Effective mass along ∇y from the ground state's density, in an orthorhombic lattice with space group Pnma

In the infinite continuum, H = −∇² + (∇²√ρ)/√ρ has ground state √ρ, where

ρ = 1 − 0.2 C₁ + 0.2 C₂ − 0.6 C₃
C₁ = sin y sin z
C₂ = cos x cos z
C₃ = sin 2x sin y

The coordinates are the phases of the reciprocal basis vectors, in which ∇² = ∂x² + 0.75∂y² + 1.25∂z². For small k along ∇y the lowest band is φ|k|². Bound φ = m/m*, which is also a mean-field condensate's superfluid fraction at this density.

Bounds are rounded outwards (lower ones down, upper ones up). Percentages come from the printed numbers.

For periodic u, the state √ρ exp(iκ(y + u)) has energy κ²J, where J = ⟨ρ|∇(y + u)|²⟩ is a mean over the cell. The best u is exact to order κ², so φ = min J/0.75. Subdividing the cell proves 0.15 ≤ ρ ≤ 1.85, so φ ≥ 0.15. By Cauchy–Schwarz, any conserved current also gives a lower bound. A uniform one gives φ ≥ 1/⟨1/ρ⟩ ≥ 0.85, and straight streamlines (Leggett) the mean of each line's harmonic mean, φ ≥ 0.88. At fixed y, ρ averages to 1, so no u(y) improves on φ ≤ 1.

Any u has a residual r = ∇·ρ∇(y + u), and correcting it would lower J by exactly ⟨r (−∇·ρ∇)⁻¹ r⟩. Replacing ρ there by its extremes puts the minimum between J − R/0.15 and J − R/1.85, where R = ⟨r (−∇²)⁻¹ r⟩. These nine waves are needed, with −∇²f = tf:

wave | t | mean square
f₁ = cos y sin z | 2 | 1/4
f₂ = sin 2x cos y | 4.75 | 1/4
f₃ = sin x cos y cos z | 3 | 1/8
f₄ = sin 2y | 3 | 1/2
f₅ = cos x cos y sin 2z | 6.75 | 1/8
f₆ = sin 2y cos 2z | 8 | 1/4
f₇ = sin 2x sin 2y sin z | 8.25 | 1/8
f₈ = sin 3x cos y cos z | 11 | 1/8
f₉ = cos 4x sin 2y | 19 | 1/4

∇y·∇C₁ = 0.75 f₁, ∇y·∇C₂ = 0 and ∇y·∇C₃ = 0.75 f₂. So u = 0 has r = −0.15 f₁ − 0.45 f₂ and R = 0.15²×(1/4)/2 + 0.45²×(1/4)/4.75 ≈ 0.01347, giving 0.880 ≤ φ ≤ 0.991, which gains nothing from below. Next vary u in f₁ and f₂.

−∇·(C₁∇f₁) = (3/8) f₄ − f₆
−∇·(C₂∇f₁) = (13/8) f₅
−∇·(C₃∇f₁) = (11/8) f₇
−∇·(C₁∇f₂) = (11/4) f₇
−∇·(C₂∇f₂) = (11/8) f₃ + (27/8) f₈
−∇·(C₃∇f₂) = (3/8) f₄ − (19/8) f₉

With coefficients c₁ and c₂, J = 0.75 + 0.075 c₁ + 0.225 c₂ + 0.5 c₁² + 1.1875 c₂². Near its minimum, u = −0.075 f₁ − 0.095 f₂ has J ≈ 0.73653 and
r = 0.00125 f₂ + 0.026125 f₃ − 0.027 f₄ + 0.024375 f₅ + 0.015 f₆ − 0.114125 f₇ + 0.064125 f₈ + 0.135375 f₉.
Then R ≈ 0.000653 (its largest parts being 37% from f₉, 30% from f₇ and 19% from f₄), so 0.9762 ≤ φ ≤ 0.9816. The best u has the symmetry of ∇y·∇ρ, and all such waves up to a cutoff give:

symmetrized waves in u | J/0.75 ≤ | φ ≥ | φ ≤ | width/(1 − φ) | time
4 with t ≤ 4.75 | 0.9819 | 0.9772 | 0.9815 | 23% | 1 ms
10 with t ≤ 8 | 0.9819 | 0.9773 | 0.9815 | 22% | 2 ms
22 with t ≤ 13 | 0.9815 | 0.9789 | 0.9813 | 13% | 1 ms
49 with t ≤ 22 | 0.98104 | 0.98071 | 0.98102 | 1.6% | 2 ms
108 with t ≤ 36.75 | 0.98100 | 0.98088 | 0.98099 | 0.58% | 3 ms
239 with t ≤ 62 | 0.980973 | 0.980955 | 0.980971 | 0.084% | 6 ms
457 with t ≤ 93 | 0.9809688 | 0.9809663 | 0.9809686 | 0.012% | 16 ms

So 1.0194006 ≤ m*/m ≤ 1.0194031. Second order in ρ − 1 gives 1 − 0.01347/0.75, which is provably too high, by about 5.6% of 1 − φ. Along ∇x, φ lies in [0.9111, 0.9113], so that direction is heavier. Along ∇z, φ lies in [0.9875, 0.9876], so that direction is lighter.

Changing the modulation gives:

ρ | second order | certified φ
1 − 0.1 C₁ + 0.1 C₂ − 0.3 C₃ | 0.9955 | [0.9954, 0.9955]
1 + 0.2 C₂ − 0.6 C₃ | 0.9858 | [0.9851, 0.9852]
1 − 0.2 C₁ − 0.6 C₃ | 0.9820 | [0.9811, 0.9812]
1 − 0.2 C₁ + 0.2 C₂ | 0.9963 | [0.9962, 0.9963]